A sum of squares for two coupled anharmonic coordinates

(a) A particle in two dimensions has H = −∇² + V with V = 9x²y² + y⁴/4 + x²/4 + 2y² (ħ²/2m = 1). E₀ is its lowest energy. Enclose E₀ between a sum of squares and a Gaussian.
(b) As in (a), with V = 9x²y² + 4y⁴ + x²/4 + 2y².
(c) As in (a), with V = 9x²y² + 9y⁴ + x²/4 + 2y².

Bounds are rounded outwards (lower ones down, upper ones up). Gaps and percentages come from the rounded numbers as printed.

(a) For any real vector field W, H = ΣAᵢ†Aᵢ + U with Aᵢ = ∂ᵢ + Wᵢ and U = V + div W − |W|². So E₀ ≥ min U.

W = (x/2, y/2) has div W = 1 and |W|² = x²/4 + y²/4, so
  U = 9x²y² + y⁴/4 + 7y²/4 + 1
and E₀ ≥ 1.

W = (x/2, 3y/2) has div W = 2 and |W|² = x²/4 + 9y²/4, so
  U = 9x²y² + y⁴/4 − y²/4 + 2
    = (1/4)(y² − 1/2)² + 9x²y² + 31/16
and E₀ ≥ 31/16 > 1.93.

Upper bound. Let ψ² be Gaussian with variances (α, β) and mean 0, so that its kinetic energy is 1/(4α) + 1/(4β). Here ⟨V⟩ = 9αβ + 3β²/4 + α/4 + 2β. With α = 2/5 and β = 1/5, E₀ ≤ (5/8 + 5/4) + (18/25 + 3/100 + 1/10 + 2/5) = 25/8 < 3.13.

So 1.93 ≤ E₀ ≤ 3.13, a gap of 40% of the zero-point energy. Numerically (uncertified) E₀ ≈ 3.016. On the same scale the lower bounds 1.00 and 1.93 miss it by 67% and 36%, and the upper by 3.8%.

(b) W = (x/2, y/2) has div W = 1 and |W|² = x²/4 + y²/4, so
  U = 9x²y² + 4y⁴ + 7y²/4 + 1
    = 4(y² + 7/32)² + 9x²y² + 207/256
and E₀ ≥ 207/256 > 0.80.

W = (x/2, 2y) has div W = 5/2 and |W|² = x²/4 + 4y², so
  U = 9x²y² + 4y⁴ − 2y² + 5/2
    = 4(y² − 1/4)² + 9x²y² + 9/4
and E₀ ≥ 9/4 = 2.25.

Upper bound. Here ⟨V⟩ = 9αβ + 12β² + α/4 + 2β. With α = 1/3 and β = 1/6, E₀ ≤ (3/4 + 3/2) + (1/2 + 1/3 + 1/12 + 1/3) = 7/2 = 3.5.

So 2.25 ≤ E₀ ≤ 3.50, a gap of 36% of the zero-point energy. Numerically (uncertified) E₀ ≈ 3.425. On the same scale the lower bounds 0.80 and 2.25 miss it by 77% and 34%, and the upper by 2.2%.

(c) W = (x/2, y/2) has div W = 1 and |W|² = x²/4 + y²/4, so
  U = 9x²y² + 9y⁴ + 7y²/4 + 1
    = 9(y² + 7/72)² + 9x²y² + 527/576
and E₀ ≥ 527/576 > 0.91.

W = (x/2, 5y/2) has div W = 3 and |W|² = x²/4 + 25y²/4, so
  U = 9x²y² + 9y⁴ − 17y²/4 + 3
    = 9(y² − 17/72)² + 9x²y² + 1439/576
and E₀ ≥ 1439/576 > 2.49.

Upper bound. Here ⟨V⟩ = 9αβ + 27β² + α/4 + 2β. With α = 1/2 and β = 1/8, E₀ ≤ (1/2 + 2) + (9/16 + 27/64 + 1/8 + 1/4) = 247/64 < 3.86.

So 2.49 ≤ E₀ ≤ 3.86, a gap of 36% of the zero-point energy. Numerically (uncertified) E₀ ≈ 3.764. On the same scale the lower bounds 0.91 and 2.49 miss it by 76% and 34%, and the upper by 2.6%.